Free energy of a spin-3/2 Heisenberg cluster on an open chain of 5

Quantum spins a, b, c, d, e of size 3/2 have H = ΣJ S·S′ = a·b + c·d − (b·c + d·e). With ħ and Boltzmann's constant 1, bound F = −T ln Z at T = 3.

Bounds are rounded outwards (lower ones down, upper ones up), and the gaps between them come from the printed numbers.

There are 4⁵ = 1024 states. With X = S(S + 1) = 15/4, the means mₙ of Hⁿ over them are m₁ = 0, m₂ = ΣJ²XX′/3 = (2×(15/4)² + 2×(15/4)²)/3 = 75/4 and, with no triangles, m₃ = −ΣJ³XX′/6 = −(2×(15/4)² − 2×(15/4)²)/6 = 0. Exact integer traces give the next ones as 14295/16, 0, 15367485/256, 0.

Adding angular momenta, a·b ≥ −15/4, −b·c ≥ −9/4, c·d ≥ −15/4 and −d·e ≥ −9/4, so H ≥ −12. Likewise a·b ≤ 9/4, −b·c ≤ 15/4, c·d ≤ 9/4 and −d·e ≤ 15/4, so H ≤ 12.

Z/1024 is the mean over the spectrum of φ(x) = exp(−(1/3)x), whose derivatives alternate in sign. A Gauss, Radau or Lobatto rule replaces the spectrum by a few weighted nodes with the same first K moments. It fixes none, one or both of those two ends as nodes, and the others are the roots of an orthogonal polynomial. By Hermite's remainder it overestimates Z if it has a node at −12, and otherwise underestimates it.
K = 2: Radau gives (25/217) φ(−12) + (192/217) φ(25/16) ≈ 6.290 + 0.526, so F ≥ −26.553.
   Radau gives (192/217) φ(−25/16) + (25/217) φ(12) ≈ 1.4895 + 0.0021, so F ≤ −21.993.
K = 3: Lobatto gives (25/384) φ(−12) + (167/192) φ(0) + (25/384) φ(12) ≈ 3.555 + 0.870 + 0.001, so F ≥ −25.257.
   Gauss, from the roots of 4x² − 75, gives 0.5000 φ(−5√3/2) + 0.5000 φ(5√3/2) ≈ 2.117 + 0.118, so F ≤ −23.207.
K = 4: Radau, from the roots of 3340x² − 9248x − 48175, gives 0.026574 φ(−12) + 0.61396 φ(−2.658) + 0.35947 φ(5.427) ≈ 1.451 + 1.489 + 0.059, so F ≥ −24.090.
   Radau, from the roots of 3340x² + 9248x − 48175, gives 0.35947 φ(−5.4267) + 0.6140 φ(2.658) + 0.02657 φ(12) ≈ 2.194 + 0.253 + 0.0005, so F ≤ −23.479.
K = 5: Lobatto, from the roots of 668x² − 9635, gives 0.016694 φ(−12) + 0.4833 φ(−√1609045/334) + 0.4833 φ(√1609045/334) + 0.01669 φ(12) ≈ 0.9115 + 1.7140 + 0.1363 + 0.0003, so F ≥ −23.843.
   Gauss, from the roots of 20x³ − 953x, gives 0.19675 φ(−√4765/10) + (578/953) φ(0) + 0.1967 φ(√4765/10) ≈ 1.9643 + 0.6065 + 0.0197, so F ≤ −23.649.
K = 6: Radau, from the roots of x³ − 3.4899x² − 37.987x + 50.337, gives 0.00875600 φ(−12) + 0.302726 φ(−5.3564) + 0.55107 φ(1.2346) + 0.137451 φ(7.6117) ≈ 0.478 + 1.805 + 0.365 + 0.011, so F ≥ −23.729.
   Radau, from the roots of x³ + 3.4899x² − 37.987x − 50.337, gives 0.13745 φ(−7.6117) + 0.55107 φ(−1.2346) + 0.3027 φ(5.356) + 0.008756 φ(12) ≈ 1.7380 + 0.8316 + 0.0508 + 0.0002, so F ≤ −23.684.

Twenty traces took 0.2 s. Gaps are relative to −T ln 1024 − F, which is 2.91 at the last row's midpoint, and K = 11 is skipped.
K | F ≥ | F ≤ | gap
6 | −23.729 | −23.684 | 1.5%
7 | −23.710 | −23.699 | 0.38%
8 | −23.7032 | −23.7012 | 0.069%
9 | −23.70235 | −23.70196 | 0.013%
10 | −23.702105 | −23.702049 | 0.0019%
12 | −23.7020740 | −23.7020727 | 4.5×10⁻⁵%
For the lower bound at K = 6, the floor −10.63 from a certified diagonalization gives −23.719.

Lieb's coherent-state bounds put Z/1024 between those of classical spins of lengths S and S + 1. On this tree they are products of sinh(u)/u over bonds, where u is |J|/T times the two lengths. The shorter spins have u = 3/4 (×4) and the longer ones 25/12 (×4), so −28.49 ≤ F ≤ −21.89.

The susceptibility has χT = tr M²e^(−H/T)/Z, with M = ΣSᶻ. The same rules bound that trace, on the spectrum weighted by M², and it is divided by the opposite bound on Z. The mean of M² over all states is ΣX/3 = 25/4, that of M²H is (2/9)ΣJXX′ = 0, and higher powers of H give 175/2, 0, 105975/32, 0. With K = 12:
T | F ≥ | F ≤ | χT ≥ | χT ≤
12 | −83.956 | −83.955 | 6.149 | 6.150
6 | −43.122 | −43.121 | 5.869 | 5.870
3 | −23.703 | −23.702 | 5.016 | 5.017
3/2 | −15.360 | −15.358 | 3.464 | 3.468
3/4 | −12.35 | −12.26 | 1.94 | 2.51